Weighted Anderson clusters for the spin-(1, ½, 3/2) Heisenberg ladder with decorated rungs

Each cell n ∈ ℤ has spins aₙ, bₙ and cₙ of lengths 1, ½ and 3/2 (ħ = 1), and

H = Σₙ [aₙ·aₙ₊₁ + cₙ·cₙ₊₁ + aₙ·bₙ + bₙ·cₙ].

Bound the ground-state energy per cell, e, by sharing each coupling among its copies in a finite cluster, equally and then optimally.

Gaps and percentage ranges come from the printed, rounded bounds, and the ranges are rounded outwards (lower ends down, upper ends up).

If the translates of K add up to H, then e is at least K's lowest level. All bounds are verified and rounded outwards. On the consecutive sites c₁, a₂, b₂, c₂, a₃, b₃ (written c₁…b₃), equal shares give

K = a₂·a₃ + c₁·c₂ + (1/2) (a₂·b₂ + a₃·b₃) + b₂·c₂.

The lowest sectors of K begin at −6.8455 for total spin 0 (10 multiplets), −6.654 for 1 (25), −5.444 for 2 (29) and −3.897 for 3 (23). So e ≥ −6.846.

The lowest multiplet has ⟨a₂·b₂⟩ = −0.53 and ⟨a₃·b₃⟩ = −0.74. To first order, moving part of a positive coupling to a copy with a higher mean raises the level. Optimizing and rounding gives

K = a₂·a₃ + c₁·c₂ + a₂·b₂ + b₂·c₂.

The lowest sectors of K begin at −6.788 for total spin 0, −6.788 for 1, −5.729 for 2 and −4.148 for 3. So e ≥ −6.788. These shares leave b₃ out altogether.

Matrix-product states of bond dimension χ give e ≤ −5.021 (χ = 2), −5.390 (χ = 4), −5.501 (χ = 8), −5.534 (χ = 16), −5.547 (χ = 32) and −5.549 (χ = 48). For 7 of the 11 clusters tried, picked by their results, the table has the lower bound with equal shares, that level's total spin, and the bound with optimized shares. A gap is the distance to −5.549 as a fraction of |e| ≈ 5.549.

cluster | spins | states | equal shares | total spin | gap | optimized | gap | time
c₁…a₃ | 5 | 288 | −6.788 | ½ | 22% | −6.788 | 22% | 0.01 s
a₁…c₂ | 6 | 576 | −6.788 | 0 | 22% | −6.788 | 22% | 0.02 s
b₁…b₃ | 7 | 1152 | −6.760 | ½ | 22% | −6.726 | 21% | 0.04 s
a₁…a₃ | 7 | 1728 | −6.392 | 1 | 15% | −6.373 | 15% | 0.1 s
c₁…c₃ | 7 | 2304 | −6.189 | 3/2 | 12% | −6.161 | 11% | 0.1 s
c₁…a₄ | 8 | 6912 | −5.959 | ½ | 7.4% | −5.905 | 6.4% | 0.2 s
a₁…c₃ | 9 | 13824 | −5.882 | 2 | 6.0% | −5.822 | 4.9% | 0.6 s

So −5.822 ≤ e ≤ −5.549. The lower bound comes from the row a₁…c₃, whose shares are listed below. The cluster b₁…b₃, which cuts a₁·a₂, c₀·c₁, a₁·b₁ on the left and a₃·a₄, c₂·c₃, b₃·c₃ on the right, leaves an optimized gap of 1.177, which is 1.9 times the 0.612 of c₁…c₃, which cuts a₁·a₂, c₀·c₁, b₁·c₁ on the left and a₃·a₄, c₃·c₄ on the right. On c₁…c₃ optimizing gains 0.028. With the rest kept equal, reweighting cₙ·cₙ₊₁ alone recovers 6% of the unrounded gain; aₙ·bₙ alone, 4%; bₙ·cₙ alone, 72% (separate gains need not add up).

On a₁…c₃, the rounded shares below, listed from left to right, prove e ≥ −5.822. At the optimum, some state of the lowest level gives all copies of a term one mean. The means are uncertified.

term | copies' means at equal shares | new shares | common mean at the optimum | trial state
aₙ·aₙ₊₁ | −1.43, −1.43 | 0.5, 0.5 | −1.397 | −1.285
cₙ·cₙ₊₁ | −2.91, −2.91 | 0.5, 0.5 | −2.866 | −2.686
aₙ·bₙ | −0.65, −0.54, −0.65 | 0.09, 0.82, 0.09 | −0.623 | −0.642
bₙ·cₙ | −0.98, −0.81, −0.98 | 0.09, 0.82, 0.09 | −0.935 | −0.938

The classical energy is −4.5, so fluctuations deepen it by 23.3 to 29.4%. Linear spin-wave theory gives −5.4989, above [−5.822, −5.549].

With coupling J on bₙ·cₙ, the cluster c₁…b₃ has these rounded best shares. The upper bounds use χ ≤ 16.

J | equal-share bound | shares of aₙ·bₙ | e ≥ | e ≤
0.25 | −6.292 | 1, 0 | −6.286 | −4.931
0.5 | −6.418 | 1, 0 | −6.396 | −5.104
1.5 | −7.383 | 1, 0 | −7.301 | −6.031
2 | −7.961 | 1, 0 | −7.864 | −6.567